Casimir bounds for a Heisenberg magnet on an infinite decorated chain of four sites per cell

Site i has spin sᵢ and spin vector Sᵢ (ħ = 1). H is the sum of h over all shifts of the site numbers by multiples of 4. Enclose the ground-state energy per cell, e₀, for
  (a) h = S₁·S₂ + S₂·S₃ + S₂·S₆ + S₃·S₄ + 5S₃·S₈ + S₄·S₈, with all spins 1/2
  (b) h = 3S₁·S₂ + 3S₂·S₃ + S₂·S₆ + 2S₃·S₄ + 3S₃·S₈ + 3S₄·S₈, with all spins 1/2
  (c) h = 3S₁·S₂ + S₂·S₃ + S₂·S₆ + S₃·S₄ + S₃·S₈ + S₄·S₈, with spin 1 on sites 1 and 4; 1/2 on sites 2 and 3

Bounds are rounded outwards (lower ones down, upper ones up). Percentages come from the rounded numbers as printed.

(a) Giving each term its own lowest eigenvalue, e₀ ≥ −15/2. Larger blocks can do better, and the addition of angular momenta solves some of them. Translates of a term count as the same term.

If the spins of two groups of sites add up to p ≥ q, the scalar product of their spin vectors is at least −q(p + 1). Allowing stars (a site with some of its neighbours), write h as the sum of the left sides in
  (1/2)S₁·S₂ ≥ −(1/2)·(1/2)·(3/2) = −3/8
  4S₃·S₈ ≥ −4·(1/2)·(3/2) = −3
  (1/2)S₆·(S₂ + S₅ + S₇ + S₁₀) ≥ −(1/2)·(1/2)·3 = −3/4
  (1/2)S₃·(S₂ + S₄ + S₈) ≥ −(1/2)·(1/2)·(5/2) = −5/8
  (1/2)S₈·(S₃ + S₄ + S₇ + S₁₂) ≥ −3/4
The shared terms add up: 1/2 + 1/2 = 1 for S₁·S₂, S₂·S₃, S₃·S₄; 4 + 1/2 + 1/2 = 5 for S₃·S₈; (1/2)·2 = 1 for S₂·S₆, S₄·S₈. So e₀ ≥ −11/2 = −5.5.

Over all pairs of a group with total spin S, Σ Sᵢ·Sⱼ = [S(S+1) − Σ sᵢ(sᵢ+1)]/2. Allowing fully connected groups, write h as the sum of the left sides in
  (1/2)S₁·S₂ ≥ −3/8
  (7/2)S₃·S₈ ≥ −(7/2)·(1/2)·(3/2) = −21/8
  (1/2)S₆·(S₂ + S₅ + S₇ + S₁₀) ≥ −3/4
  (1/2)S₃·(S₂ + S₈) ≥ −(1/2)·(1/2)·2 = −1/2
  S₃·S₄ + S₃·S₈ + S₄·S₈ ≥ (3/4 − 3·(3/4))/2 = −3/4
Here 1/2 + 1/2 = 1 for S₁·S₂, S₂·S₃; 7/2 + 1/2 + 1 = 5 for S₃·S₈; (1/2)·2 = 1 for S₂·S₆. So e₀ ≥ −5.

For an upper bound, take the state, repeated every four sites, with
  the singlets S₁·S₂ = S₃·S₈ = −3/4
A bond between separate factors of the state gives ⟨Sᵢᶻ⟩⟨Sⱼᶻ⟩. This gives ⟨h⟩ = −3/4 + 5·(−3/4) = −9/2 = −4.5.

Hence −5 ≤ e₀ ≤ −4.5, a gap of 11% of the trial energy's depth below the spectrum's mean (at 0). A ring of 12 sites gives −4.616 (uncertified).

(b) Term by term, e₀ ≥ −45/4.

Allowing stars, write h as the sum of the left sides in
  (3/2)S₁·S₂ ≥ −(3/2)·(1/2)·(3/2) = −9/8
  S₂·(S₁ + S₃) ≥ −(1/2)·2 = −1
  (1/2)S₆·(S₂ + S₅ + S₇ + S₁₀) ≥ −3/4
  S₃·(S₂ + S₈) ≥ −1
  (1/2)S₃·(S₂ + S₄ + S₈) ≥ −5/8
  (3/2)S₈·(S₃ + S₄ + S₇ + S₁₂) ≥ −(3/2)·(1/2)·3 = −9/4
Here 3/2 + 1 + 1/2 = 3 for S₁·S₂; 1 + 1/2 + 1 + 1/2 = 3 for S₂·S₃; (1/2)·2 = 1 for S₂·S₆; 1 + 1/2 + 3/2 = 3 for S₃·S₈; 1/2 + 3/2 = 2 for S₃·S₄; (3/2)·2 = 3 for S₄·S₈. So e₀ ≥ −27/4 = −6.75.

Allowing fully connected groups, write h as the sum of the left sides in
  (1/2)S₁·S₂ ≥ −3/8
  2S₂·(S₁ + S₃) ≥ −2·(1/2)·2 = −2
  (1/2)S₆·(S₂ + S₅ + S₇ + S₁₀) ≥ −3/4
  (1/2)S₃·(S₂ + S₈) ≥ −1/2
  (1/2)S₈·(S₃ + S₄ + S₁₂) ≥ −5/8
  2[S₃·S₄ + S₃·S₈ + S₄·S₈] ≥ 2(3/4 − 3·(3/4))/2 = −3/2
Here 1/2 + 2 + 1/2 = 3 for S₁·S₂; 2 + 1/2 + 1/2 = 3 for S₂·S₃; (1/2)·2 = 1 for S₂·S₆; 1/2 + 1/2 + 2 = 3 for S₃·S₈; (1/2)·2 + 2 = 3 for S₄·S₈. So e₀ ≥ −23/4 = −5.75.

For an upper bound, take the state, repeated every four sites, with
  the singlets S₁·S₂ = S₃·S₈ = −3/4
This gives ⟨h⟩ = 3·(−3/4) + 3·(−3/4) = −9/2 = −4.5.

Hence −5.75 ≤ e₀ ≤ −4.5, a gap of 28% of the trial energy's depth below the spectrum's mean (at 0). A ring of 12 sites gives −5.021.

(c) Term by term, e₀ ≥ −17/2.

Allowing stars, write h as the sum of the left sides in
  (5/2)S₁·S₂ ≥ −(5/2)·(1/2)·2 = −5/2
  (1/2)S₆·(S₂ + S₅ + S₇ + S₁₀) ≥ −(1/2)·(1/2)·(7/2) = −7/8
  (1/2)S₃·(S₂ + S₄ + S₈) ≥ −7/8
  (1/2)S₈·(S₃ + S₄ + S₇ + S₁₂) ≥ −(1/2)·1·4 = −2
Here 5/2 + 1/2 = 3 for S₁·S₂; (1/2)·2 = 1 for S₂·S₆, S₄·S₈; 1/2 + 1/2 = 1 for S₂·S₃, S₃·S₄, S₃·S₈. So e₀ ≥ −25/4 = −6.25.

Allowing fully connected groups, write h as the sum of the left sides in
  2S₁·S₂ ≥ −2
  (1/2)S₂·(S₁ + S₃) ≥ −5/8
  (1/2)S₆·(S₂ + S₅ + S₇ + S₁₀) ≥ −7/8
  S₃·S₄ + S₃·S₈ + S₄·S₈ ≥ (3/4 − 3/4 − 2·2)/2 = −2
Here 2 + 1/2 + 1/2 = 3 for S₁·S₂; 1/2 + 1/2 = 1 for S₂·S₃; (1/2)·2 = 1 for S₂·S₆. So e₀ ≥ −11/2 = −5.5.

For an upper bound, take the state, repeated every eight sites, with
  S₁ and S₂ coupled to spin 1/2 down, with scalar product −1 and ⟨S₁ᶻ⟩ = −2/3, ⟨S₂ᶻ⟩ = 1/6
  S₅ and S₆ coupled to spin 1/2 up, with scalar product −1 and ⟨S₅ᶻ⟩ = 2/3, ⟨S₆ᶻ⟩ = −1/6
  S₇ + S₁₆ (spin 3/2) and S₁₁ + S₁₂ (spin 3/2) coupled to spin 0, with scalar product −15/4
The moments follow from a rule: if spins p and q are coupled to total spin S with Sᶻ = S, the first has the mean z component [S(S+1) + p(p+1) − q(q+1)]/(2S + 2). In a group of sites at its largest spin p, Sᵢ acts as sᵢ/p times the group's spin, and an inner bond gives sᵢsⱼ. Two cells give e₀ ≤ [3·(−1) + (1/6)·(−1/6) + 1/2 − 5/6 − 5/3 + 3·(−1) + (−1/6)·(1/6) − 5/6]/2 = −40/9 ≤ −4.4444.

Hence −5.5 ≤ e₀ ≤ −4.4444, a gap of 24% of the trial energy's depth below the spectrum's mean (at 0).